Bottom of the lowest band, from local energies, in a tetragonal lattice with space group P4₂/nnm

A particle in the infinite continuum has H = −∇² + V, where

V = 0.6 C₁ − 1.5 C₂
C₁ = sin x sin z − sin y sin z
C₂ = cos x cos y cos z

The coordinates are the phases bᵢ·r of the cell's reciprocal basis, so ∇² = ∂x² + ∂y² + 0.75∂z², with energies in units of ħ²b₁²/2m. Reciprocal vectors G = (h, j, l) have integer entries, and |G|² = h² + j² + 0.75l². Bound the least energy E₀, which is measured from V's mean.

Bounds are rounded outwards (lower ones down, upper ones up). Percentages come from the printed numbers.

Term by term V ≥ −(0.6×2 + 1.5×1) = −2.7, and subdividing the cell proves V ≥ v = −1.51. To improve on E₀ ≥ −1.51, write H = (∇ + ∇S)†·(∇ + ∇S) + ε, with S real and periodic. Here ε = V + ∇²S − |∇S|² is the local energy of exp(−S). The first term is nonnegative and annihilates exp(−S), so min ε ≤ E₀ ≤ max ε (Barta).

Build S from C₁ and C₂. Each symmetrized wave C below has −∇²C = tC, so its coefficient in ∇Cᵢ·∇Cⱼ is that in CᵢCⱼ times (tᵢ + tⱼ − t)/2.

wave | t | size at most
C₁ | 1.75 | 2
C₂ | 2.75 | 1
C₃ = sin x sin y | 2 | 1
C₄ = cos 2z | 3 | 1
C₅ = cos 2x + cos 2y | 4 | 2
C₆ = sin x sin y cos 2z | 5 | 1
C₇ = cos 2x cos 2z + cos 2y cos 2z | 7 | 2
C₈ = cos 2x cos 2y | 8 | 1
C₉ = sin 2x cos y sin 2z − cos x sin 2y sin 2z | 8 | 2
C₁₀ = cos 2x cos 2y cos 2z | 11 | 1

C₁² = 1/2 − C₃ − (1/2) C₄ − (1/4) C₅ + C₆ + (1/4) C₇, so |∇C₁|² = 7/8 − (3/4) C₃ − (1/8) C₄ + (1/16) C₅ − (3/4) C₆ − (7/16) C₇
C₁C₂ = (1/4) C₉, so ∇C₁·∇C₂ = −(7/16) C₉
C₂² = 1/8 + (1/8) C₄ + (1/8) C₅ + (1/8) C₇ + (1/8) C₈ + (1/8) C₁₀, so |∇C₂|² = 11/32 + (5/32) C₄ + (3/32) C₅ − (3/32) C₇ − (5/32) C₈ − (11/32) C₁₀

For S = s₁C₁ + s₂C₂, ε has mean −0.875 s₁² − 0.34375 s₂², and its terms include C₁ times 0.6 − 1.75 s₁ and C₂ times −1.5 − 2.75 s₂.

The coefficients 12/35 and −6/11 would make ∇²S cancel V. Tuned for a term-by-term estimate, S = 0.34 C₁ − 0.54 C₂ gives
ε = −0.2013875 + 0.005 C₁ − 0.015 C₂ + 0.0867 C₃ − 0.0311125 C₄ − 0.0345625 C₅ + 0.0867 C₆ + 0.0779125 C₇ + 0.0455625 C₈ − 0.16065 C₉ + 0.1002375 C₁₀.
The waves add up to at most 0.9216 in size, so E₀ ≥ −1.123.

Tuned for the true minimum, S = 0.25 C₁ − 0.44 C₂ gives
ε = −0.1212375 + 0.1625 C₁ − 0.29 C₂ + 0.046875 C₃ − 0.0224375 C₄ − 0.02205625 C₅ + 0.046875 C₆ + 0.04549375 C₇ + 0.03025 C₈ − 0.09625 C₉ + 0.06655 C₁₀.
Subdivision proves −0.372 ≤ ε ≤ 0.33 everywhere.

Since min ε is concave in S, it can be maximized numerically, and then proved by subdivision. The listed waves join S in order of their terms' sizes in the last ε above. The shortfall is measured from the upper end of −0.19660 ≤ E₀ ≤ −0.19659, which Ritz's method and a Schur complement give in 683 fully symmetric functions (the ground state is positive, so it has that symmetry).

waves in S | rounded coefficients of C₁, C₂ | E₀ ≥ | relative shortfall | time
C₁ and C₂ | 0.25, −0.44 | −0.371 | 89% | 0.1 s
+ C₇, C₉ | 0.27, −0.48 | −0.326 | 66% | 0.4 s
+ C₃, C₆, C₁₀ | 0.31, −0.51 | −0.254 | 29% | 0.6 s
+ C₄, C₅, C₈ | 0.31, −0.52 | −0.229 | 16% | 0.6 s
+ 10 more from the previous row's ε | 0.32, −0.53 | −0.209 | 6.3% | 0.9 s
+ 20 more from the previous row's ε | 0.33, −0.53 | −0.1990 | 1.2% | 2.0 s

Add one wave to C₁ and C₂ and optimize again, for six of the eight others. C₃ with a rounded coefficient of 0.064 gives E₀ ≥ −0.348 (removing 13% of the shortfall) and C₉ with −0.0037 gives −0.340 (18%). C₅, C₆, C₇ and C₁₀ each remove little or nothing.

Second-order perturbation theory gives −0.6²×(1/2)/1.75 − 1.5²×(1/8)/2.75 ≈ −0.2051, which is provably too low, by about 4.3% of |E₀|.